12 + 6 unequal charges on the sphere S² with the Coulomb repulsion 1/r

18 classical particles lie on the unit sphere in ℝ³: 12 of kind A with charge q = 1 and 6 of kind B with charge q = 10. A pair at chord distance r has the energy qq′ times 1/r. Enclose the lowest total energy E₀.

Bounds are rounded outwards (lower ones down, upper ones up). Unless stated otherwise, gaps come from the printed bounds, and shares of the gap are rounded so that they add up.

With t = x·y = 1 − r²/2, two unit charges have f(t) = 1/(2 − 2t)^(1/2). The zonal polynomials of S² are P₁ = t, P₂ = (3t² − 1)/2, P₃ = (5t³ − 3t)/2, P₄ = (35t⁴ − 30t² + 3)/8, … By the addition theorem, Σ_ij z_i z_j P_k(t_ij) ≥ 0 for any weights z.

First take z = q. Then any h = Σ c_k P_k ≤ f with c₁, c₂, … ≥ 0 gives E₀ ≥ [5184c₀ − 612h(1)]/2, as Σq = 72 and Σq² = 612. That is the Delsarte–Yudin problem for M = 144/17 ≈ 8.471 equal particles. If their low multipoles vanished, a particle's partners would have Σ t^j = M⟨t^j⟩ − 1, with the uniform average ⟨t^j⟩, that is −1, 1.8235, −1, 0.6941, … The best h of degree m touches f at the nodes t of their Gauss or Radau rule, with weights w, and proves 306 Σ w f. The table uses the unrounded t and w.
m | t (w) | f(t) | lower bound
1 | −0.134 (7.47) | 0.6641 | 1518
2 | −1 (1.73), 0.127 (5.74) | 0.5000, 0.7569 | 1594.2
3 | −0.708 (3.04), 0.260 (4.43) | 0.5411, 0.8222 | 1617.8

A single h touches f at the same t for all pairs, whatever their charges. Instead give pairs of the kinds a and b their own h_ab = c_ab + Σ G_k[a, b] P_k ≤ f. If the matrices G_k are positive semidefinite, each multipole term T_k = ½ Σ_ij q_i q_j G_k[a_i, a_j] P_k(t_ij) is nonnegative, and E is a constant plus Σ_pairs qq′(f − h_ab) + Σ T_k. A certificate of degree 4, checked in interval arithmetic, is
h_AA = 0.83669 + 0.6689 P₁ + 0.4983 P₂ + 0.3879 P₃ + 0.2218 P₄
h_AB = 0.83589 + 0.5383 P₁ + 0.3005 P₂ + 0.1323 P₃ + 0.0342 P₄
h_BB = 0.79532 + 0.4333 P₁ + 0.1813 P₂ + 0.0489 P₃ + 0.0053 P₄
The G_k pass an exact positivity test, with determinants 6.7×10⁻⁵, 4.2×10⁻⁵, 0.0015, 5.9×10⁻⁶. The constant is qq′c_ab for each pair, less ½q² Σ_k G_k[a, a] for each particle:
E₀ ≥ 66 × 0.83669 + 720 × 0.83589 + 1500 × 0.79532 − 6 × 1.7769 − 300 × 0.6688 = 1638.74094.

Semidefinite programs give the best certificates. The middle columns are the dual optimum's nearest shell with at least 0.05 partners, as t (partners), and are uncertified.
degree | A around A | A around B | B around B | lower bound | seconds
1 | 0.089 (11) | −0.04 (12) | −0.188 (5) | 1521 | 0.07
2 | 0.449 (10.02) | 0.267 (8.61) | 0.032 (4) | 1601.1 | 0.1
4 | 0.791 (5.1) | 0.482 (5.82) | 0.099 (3.51) | 1638.95 | 0.2
5 | 0.822 (4.17) | 0.501 (5.72) | 0.092 (3.53) | 1641.36 | 0.1
7 | 0.859 (1.59) | 0.565 (5.71) | 0.088 (3.05) | 1645.44 | 0.3
12 | 0.853 (1.16) | 0.585 (5.5) | 0.095 (2.61) | 1646.336 | 0.5
20 | 0.853 (1.16) | 0.585 (5.5) | 0.095 (2.62) | 1646.338 | 1.1

The best of 800 numerical descents (point group C2v) has its nearest pairs in these ranges (up to four in a row).
pairs | t (partners) | energy of all such pairs
A around A | 0.88 to 0.82 (1.5), 0.74 (0.33), 0.46 (0.67), 0.26 to 0.22 (1.17) | 55.747
A around B | 0.62 to 0.54 (5), 0.37 (0.33), 0.12 (0.67), −0.0007 to −0.0008 (1) | 585.853
B around B | 0.17 (1.33), 0.1 (1), −0.21 (1.33), −0.29 (0.33) | 1005.448
So 1646.338 ≤ E₀ ≤ 1647.048. Relative to the correlation energy (the 639.0 saved over random positions), the gap is 4.6% with a single h of degree 3, and with matrices 20% at degree 1, 7.2% at 2, 1.3% at 4, 0.89% at 5, 0.25% at 7, 0.11% at 12 and 0.11% at 20.

From unrounded values, the last gap comes from f − h on AB pairs (18%), f − h on BB pairs (17%), T₄ (9%), T₁ (8%) and other terms, each no larger (48% in all). In the degree-20 certificate, the top eigenvectors of G₁, G₂, …, times the charges, weight a B 7.49, 5.34, 3.14, 1.14, −0.45, −1.43, −1.64, −1.02 times as much as an A, against the charge ratio 10.